Ground-state bootstrap of a soft mode with three components

On the whole of ℝ³, with ħ = 1, H = ½(p_x² + p_y² + p_z²) + V and
  V = −0.5(x² + y² + z²) + 0.5(x² + y² + z²)² − 0.5(x²y² + x²z² + y²z²) + 0.1(x² + y² + z²)³ + 0.5x + 0.5xyz.
Bound the ground energy E₀ on both sides.

Bounds, including derived ones, are rounded outwards (lower ones down, upper ones up). Widths, growth factors and percentages come from the printed numbers, and keep two significant digits.

Expanded, V = 0.1x⁶ + 0.3x⁴y² + 0.3x⁴z² + 0.3x²y⁴ + 0.6x²y²z² + 0.3x²z⁴ + 0.1y⁶ + 0.3y⁴z² + 0.3y²z⁴ + 0.1z⁶ + 0.5x⁴ + 0.5x²y² + 0.5x²z² + 0.5y⁴ + 0.5y²z² + 0.5z⁴ + 0.5xyz − 0.5x² − 0.5y² − 0.5z² + 0.5x. The ground state is invariant under (y, z) → (−y, −z) and (y, z) → (z, y). The partial derivatives of V are
  V_x = 0.6x⁵ + 1.2x³y² + 1.2x³z² + 0.6xy⁴ + 1.2xy²z² + 0.6xz⁴ + 2x³ + xy² + xz² + 0.5yz − x + 0.5
  V_y = 0.6x⁴y + 1.2x²y³ + 1.2x²yz² + 0.6y⁵ + 1.2y³z² + 0.6yz⁴ + x²y + 2y³ + yz² + 0.5xz − y
  V_z = 0.6x⁴z + 1.2x²y²z + 1.2x²z³ + 0.6y⁴z + 1.2y²z³ + 0.6z⁵ + x²z + y²z + 2z³ + 0.5xy − z
Stationarity, ⟨[H, O]⟩ = 0, gives
  O = xp_x: ⟨p_x²⟩ = 0.6⟨x⁶⟩ + 1.2⟨x⁴y²⟩ + 1.2⟨x⁴z²⟩ + 0.6⟨x²y⁴⟩ + 1.2⟨x²y²z²⟩ + 0.6⟨x²z⁴⟩ + 2⟨x⁴⟩ + ⟨x²y²⟩ + ⟨x²z²⟩ + 0.5⟨xyz⟩ − ⟨x²⟩ + 0.5⟨x⟩
  O = yp_y: ⟨p_y²⟩ = 0.6⟨x⁴y²⟩ + 1.2⟨x²y⁴⟩ + 1.2⟨x²y²z²⟩ + 0.6⟨y⁶⟩ + 1.2⟨y⁴z²⟩ + 0.6⟨y²z⁴⟩ + ⟨x²y²⟩ + 2⟨y⁴⟩ + ⟨y²z²⟩ + 0.5⟨xyz⟩ − ⟨y²⟩
  O = p_x: 0.6⟨x⁵⟩ + 1.2⟨x³y²⟩ + 1.2⟨x³z²⟩ + 0.6⟨xy⁴⟩ + 1.2⟨xy²z²⟩ + 0.6⟨xz⁴⟩ + 2⟨x³⟩ + ⟨xy²⟩ + ⟨xz²⟩ + 0.5⟨yz⟩ − ⟨x⟩ + 0.5 = 0
So E₀ = ⟨ε⟩, with ε = 0.4x⁶ + 1.2x⁴y² + 1.2x⁴z² + 1.2x²y⁴ + 2.4x²y²z² + 1.2x²z⁴ + 0.4y⁶ + 1.2y⁴z² + 1.2y²z⁴ + 0.4z⁶ + 1.5x⁴ + 1.5x²y² + 1.5x²z² + 1.5y⁴ + 1.5y²z² + 1.5z⁴ + 1.25xyz − x² − y² − z² + 0.75x.

Every state has ⟨O†O⟩ ≥ 0, and the ground state also has ⟨O†[H, O]⟩ ≥ 0, as O cannot lower its energy.

Give weight 1 to x, y and z and weight 3 to each momentum. Both conditions, for all O up to a total weight, and stationarity, for products of two such O, form a semidefinite program in the moments. Its least and greatest ⟨H⟩ bound E₀, and its duals are checked exactly. The width between the bounds is relative to the zero-point energy, E₀ − min V ≈ 2.02.

constraints | free moments | lower | upper | width | seconds
⟨V⟩ with position moments only | 29 | −0.5230 | none | — | 0.04
weight 3, without ⟨O†[H, O]⟩ ≥ 0 | 28 | 1.451 | none | — | 0.06
weight 3 (23 operators) | 37 | 1.451 | 2.08 | 0.31 | 0.1
weight 4 (47 operators) | 85 | 1.4927 | 1.5029 | 0.0050 | 0.5
weight 5 (86 operators) | 159 | 1.49831 | 1.49880 | 2.4×10⁻⁴ | 4
weight 6 (150 operators) | 259 | 1.4985198 | 1.498537 | 8.5×10⁻⁶ | 28

Trial states give E₀ ≤ 1.520 (Hartree product) and E₀ ≤ 1.4985265 (24 oscillator states a variable). The bootstrap's upper bound passes the first at weight 4.

With constraints left out at weight 4, each bound's distance from the opposite end of the best interval, [1.4985198, 1.4985265], grows by the factor in brackets:

restriction | lower | upper
momenta appear in no product | 1.481 (×3.0) | 1.95 (×100)
no O above weight 3 mixes variables | 1.476 (×3.9) | 1.82 (×73)
no O above weight 3 mixes three variables | 1.4918 (×1.2) | 1.510 (×2.6)
⟨O†O⟩ only without momenta | 0.02 (×250) | 2.20 (×160)
⟨O†[H, O]⟩ ≥ 0 only to weight 3, stationarity kept | 1.4916 (×1.2) | 1.5036 (×1.2)

The same constraints bound other means. The further columns are uncertified.

mean of | certified at weight 4 | a loose optimum at weight 3, without ⟨O†[H, O]⟩ ≥ 0 | Hartree product state
x | [−0.196, −0.185] | −0.17 | −0.18
x² | [0.327, 0.339] | 0.37 | 0.33
y² | [0.2989, 0.3087] | 0.35 | 0.30
x²y² | [0.0910, 0.0990] | 0.13 | 0.098
yz | [−0.0003, 0.0064] | 0.0054 | 0 within 10⁻⁴
x⁴ | [0.287, 0.309] | 0.18 | 0.28
p_x² | [0.868, 0.881] | 0.88 | 0.88

O = y + z + 0.01xy + 0.01xz − 0.05y³ + 0.01y²z + 0.01yz² − 0.05z³ has zero mean, ⟨O[H, O]⟩ ≤ 0.9186 and ⟨O²⟩ ≥ 0.5512, so E₁ − E₀ ≤ 1.667 (diagonalization gives 1.591). The variance of x is at least 0.288, so the dipole sum rule makes its polarizability at least 4 × 0.288² ≥ 0.331. A Gaussian with variances 0.28, 0.29 and 0.29, centred at (−0.17, 0, 0), gives E₀ ≤ 1.5777, above the best upper bound by 3.9% of the zero-point energy.